One electron on the bare nuclei of C₃H₆S₂ (SMILES SC1(S)CC1)

The 11 nuclei of C₃H₆S₂ are fixed by this idealized Z-matrix, in bohr and degrees:
S1
C2 S1 3.3
S3 C2 3.3 S1 112
C4 C2 2.85 S1 119 S3 145
C5 C4 2.85 C2 60 S1 109
H6 S1 2.55 C2 97 S3 −55
H7 S3 2.55 C2 97 S1 −55
H8 C4 2.05 C2 119 C5 107
H9 C4 2.05 C2 119 C5 −107
H10 C5 2.05 C2 119 C4 −107
H11 C5 2.05 C2 119 C4 107
One nonrelativistic electron in ℝ³ has H = −½Δ − Σ Zᵢ/rᵢ in atomic units. We enclose the deepest levels of this ion, C₃H₆S₂⁵⁵⁺.

Bounds are rounded outwards (lower ones down, upper ones up). Percentages come from the printed numbers.

Near a nucleus Z, the other 10 attract by Φ + U₁ + U₂ + …, where the multipole Uₗ has the angular mean square (Mₗrˡ)²/(2l+1), so M₁ is the field. Its 1s level should be near e = −Z²/2 − Φ. Distances are shown rounded, but all sums use them unrounded.
S1: Φ = 6/3.3 + 16/5.47 + 6/5.30 + 6/5.31 + 1/2.55 + 1/5.51 + 1/7.04 + 1/5.55 + 1/7.05 + 1/5.56 ≈ 8.221, so e ≈ −136.221. The fields, 0.55 from C2, 0.53 from S3, 0.21 from C4, 0.21 from C5 and 6 more, combine to M₁ = 1.47; M₂ = 0.256 and M₃ = 0.068.
S3: Φ = 16/5.47 + 6/3.3 + 2×6/5.30 + 1/5.51 + 1/2.55 + 1/5.55 + 2×1/7.04 + 1/5.54 ≈ 8.226, so e ≈ −136.226. The fields, 0.55 from C2, 0.53 from S1, 0.21 from C5, 0.21 from C4 and 6 more, combine to M₁ = 1.47; M₂ = 0.256 and M₃ = 0.068.

Cutting space into disjoint balls and their exterior, with Neumann conditions, lowers every level. For a nucleus alone in a ball of radius d, the slopes of hydrogen's regular s and p solutions at Zd give floors, in units of Z²: S (d = 0.9) has its first two levels above −0.501×256 and −0.127×256; C (d = 0.7) has no level under −0.522×36; H (d = 0.5) has no level under −3.056. In S1's ball the others attract by at most Σ Z/(distance − 0.9) ≈ 6/2.4 + 16/4.57 + 6/4.40 + 6/4.41 + 1/1.65 + 1/4.61 + 1/6.14 + 1/4.65 + 1/6.15 + 1/4.66, which rounds up to 10.4. The exterior's potential is harmonic, so it is lowest on some ball's surface. For each ball, here are that attraction, the floors under its first two levels, and the floor under the potential on its surface.
ball | others | first | second | surface
S1, S3 | 10.4 | −138.7 | −43.0 | −28.2
C2 | 19.6 | −38.4 | – | −28.2
C4, C5 | 15.0 | −33.8 | – | −23.6
H6 (the worst H) | 15.3 | −18.4 | – | −17.3
So at most 2 levels lie under ρ = −43, set by S1's second level, and the ground energy is at least −138.7, against −1568 for the united atom. The balls tried give no ρ a full hartree above the 1s levels of C, so those aren't enclosed.

With that count, Temple's lower bound lies about σ²/(−43 − e) under the energy of a trial function with variance σ². A plain 1s has σ² ≈ M₁²/Z² + 9M₂²/2Z⁴ + 45M₃²/Z⁶. The factor 1 + Σ Uₗ(1/(lZ²) + r/((l+1)Z)), over l ≤ L, cancels those multipoles and gains about 9M₁²/4Z⁴ + 15M₂²/2Z⁶ + 525M₃²/8Z⁸.
S1: σ² ≈ 1.47²/256 + 0.256²/14564 + 0.068²/372827 ≈ 0.0084, and with every remainder bounded it is at most 0.0085, costing 0.0085/93.2 = 9.1×10⁻⁵. Polarizing gains 7.4×10⁻⁵ + 2.9×10⁻⁸ + 7.1×10⁻¹¹, and leaves σ² ≤ 5.1×10⁻⁶, 5.4×10⁻⁸, 4.0×10⁻⁸ for L = 1, 2, 3.
S3: σ² ≈ 1.47²/256 + 0.256²/14564 + 0.068²/372827 ≈ 0.0084, and with every remainder bounded it is at most 0.0085, costing 0.0085/93.2 = 9.1×10⁻⁵. Polarizing gains 7.4×10⁻⁵ + 2.9×10⁻⁸ + 7.1×10⁻¹¹, and leaves σ² ≤ 5.1×10⁻⁶, 5.4×10⁻⁸, 4.0×10⁻⁸ for L = 1, 2, 3.

Lehmann's method treats the 2 functions together: if (H−λ)(H−ρ) is negative on the span of m of them, m levels lie between λ and ρ. Terms between sites are bounded by Cauchy–Schwarz. This and Ritz's upper bounds take 0.2 s of interval arithmetic. The table has each level's enclosure without polarization, its widths before rounding as L grows, and the best enclosure.
level | near | L=0 | widths at L=1, 2, 3 | best | width/Φ
1 | S3 | [−136.225829, −136.225738] | 5×10⁻⁸, 5×10⁻¹⁰, 4×10⁻¹⁰ | [−136.225812113, −136.225812111] | 2×10⁻⁸%
2 | S1 | [−136.220630, −136.220538] | 5×10⁻⁸, 5×10⁻¹⁰, 4×10⁻¹⁰ | [−136.220612562, −136.220612561] | 1×10⁻⁸%

Only the rounding of the Z-matrix makes Φ differ within {S1, S3}, which symmetry would make equivalent. To more digits S3's e is in [−136.2257381, −136.2257380], so level 1 lies between 7.40×10⁻⁵ and 7.42×10⁻⁵ below it. The balls' −138.7 was 1.8% too low.